Bounds on Be₃¹⁰⁺ (isosceles triangle with apex angle 90°, R = 0.8 bohr) carried over from other molecules

Two electrons move in the continuum around fixed nuclei: Be(1) and Be(3) are each a distance R from Be(2), at an angle of 90°, where R = 0.8. In atomic units Ĥ = h₁ + h₂ + 1/r₁₂, with h = −∇²/2 − 4/r_Be(1) − 4/r_Be(2) − 4/r_Be(3). Energies omit the nuclear repulsion, 2·16/0.8 + 16/1.1314 ≈ 54.142. The point group is C2v, with Be(1) at (0, 0.57, −0.19), Be(2) at (0, 0, 0.38) and Be(3) at (0, −0.57, −0.19). How well do certified results for other charges and sizes bound the energy E of its lowest singlet and triplet, with no new integral?

Bounds are rounded outwards (lower ones down, upper ones up), with L/κ and its weighted sum rounded down and the cost of missing charge up. Percentages come from the printed numbers.

Let another molecule have the certified lower bound L, and fit on some of these centres when enlarged κ times. Scaling gives κT − ΣZ/r + 1/r₁₂ ≥ L/κ with its charges Z, where T is the kinetic energy. Averaging over equivalent placings shares those charges out. From a library of solved molecules of comparable charge and size, a linear program picks some, with weights w that use no more repulsion than Ĥ has (Σw ≤ 1), and leave a share t = 1 − Σwκ ≥ 0 of T. If charges totalling z are missing once w is rounded down, they and tT are bounded like a hydrogenic atom, which costs z²/t for singlets and 5z²/(8t) for triplets. Then E is at least Σ wL/κ less that cost. Each row names a molecule, its charges and the centres that it is put on, and κ is the first two centres' distance here over that in the molecule (rounded up if irrational).

singlets of diatomics | L | κ | Z at Be(1) | Z at Be(2) | L/κ | w
B₂⁸⁺ (5, 5) on Be(1), Be(3) | −32.327 | 1.131371/1.25 ≈ 0.9051 | 5 | 0 | −35.717 | 0.127
B₂⁸⁺ (5, 5) on Be(1), Be(2) | −34.558 | 0.8/1 = 0.8 | 2.5 | 5 | −43.198 | 0.067
C₂¹⁰⁺ (6, 6) on Be(1), Be(2) | −50.861 | 0.8/0.8 = 1 | 3 | 6 | −50.861 | 0.61
N₂¹²⁺ (7, 7) on Be(1), Be(3) | −62.137 | 1.131371/1 ≈ 1.13138 | 7 | 0 | −54.922 | 0.194
weighted sum |  | 0.99803542 | 3.9905 | 3.995 | −49.1105 | 0.998

With z = 2·0.0095 + 0.005 and t = 0.00196458, E ≥ −49.1105 − 0.2932 = −49.4037.

singlets of up to three centres | L | κ | Z at Be(1) | Z at Be(2) | L/κ | w
Li₃⁷⁺ (3, 3, 3) on Be(1), Be(2), Be(3) | −16.408 | 0.8/1.5 = 8/15 | 3 | 3 | −30.765 | 0.25
B₃¹³⁺ (5, 5, 5) on Be(1), Be(2), Be(3) | −59.806 | 0.8/0.6 = 4/3 | 5 | 5 | −44.855 | 0.65
weighted sum |  | 1 | 4 | 4 | −36.8470 | 0.9

No charge is missing, so E ≥ −36.8470. From above, the library's best singlet trial function for this shape, that of B₃¹³⁺ (5, 5, 5) on Be(1), Be(2), Be(3), with κ = 4/3, has T ≤ 21.873, 1/r₁₂ ≤ 2.349 and Σ1/r ≥ 4.777 at Be(1)/Be(3) and 7.251 at Be(2), so E ≤ 21.873/(4/3)² + (2.349 − 8·4.777 − 4·7.251)/(4/3) ≤ −36.349.

triplets of diatomics | L | κ | Z at Be(1) | Z at Be(2) | L/κ | w
B₂⁸⁺ (5, 5) on Be(1), Be(3) | −32.235 | 1.131371/1.25 ≈ 0.9051 | 5 | 0 | −35.615 | 0.209
C₂¹⁰⁺ (6, 6) on Be(1), Be(2) | −49.728 | 0.8/0.8 = 1 | 3 | 6 | −49.728 | 0.526
C₂¹⁰⁺ (6, 6) on Be(1), Be(3) | −44.837 | 1.131371/1.25 ≈ 0.9051 | 6 | 0 | −49.539 | 0.158
O₂¹⁴⁺ (8, 8) on Be(1), Be(2) | −88.981 | 0.8/0.6 = 4/3 | 4 | 8 | −66.736 | 0.104
weighted sum |  | 29905151/30000000 | 3.987 | 3.988 | −48.3682 | 0.997

With z = 2·0.013 + 0.012 and t = 94849/30000000, E ≥ −48.3682 − 0.2855 = −48.6537.

triplets of up to three centres | L | κ | Z at Be(1) | Z at Be(2) | L/κ | w
Li₃⁷⁺ (3, 3, 3) on Be(1), Be(2), Be(3) | −16.009 | 0.8/1.5 = 8/15 | 3 | 3 | −30.017 | 0.25
B₃¹³⁺ (5, 5, 5) on Be(1), Be(2), Be(3) | −55.265 | 0.8/0.6 = 4/3 | 5 | 5 | −41.449 | 0.65
weighted sum |  | 1 | 4 | 4 | −34.4461 | 0.9

No charge is missing, so E ≥ −34.4461. From above, the library's best triplet trial function for this shape, that of C₃¹⁶⁺ (6, 6, 6) on Be(1), Be(2), Be(3), with κ = 1.6, has T ≤ 39.654, 1/r₁₂ ≤ 1.792 and Σ1/r ≥ 6.821 at Be(1)/Be(3) and 6.588 at Be(2), so E ≤ 39.654/1.6² + (1.792 − 8·6.821 − 4·6.588)/1.6 ≤ −33.965.

Solving this system directly shows the losses. In brackets is each bound's distance from the direct upper bound, relative to the ionization energy (the ion's ground energy, from a separate trial function, less this level's upper bound: −19.132 + 36.389 = 17.257 for ¹A₁, −19.132 + 34.011 = 14.879 for ³B₂):

spin | direct enclosure | direct, without electron repulsion | carried lower bounds | carried upper bound
singlet | [−36.389651, −36.389511] | −38.276 (11%) | −49.4037 (75%), −36.8470 (2.7%) | −36.349 (0.23%)
triplet | [−34.0118966, −34.0117968] | −35.167 (7.8%) | −48.6537 (98%), −34.4461 (2.9%) | −33.965 (0.31%)

The carried bounds alone put the triplet at least 1.9029 above the singlet.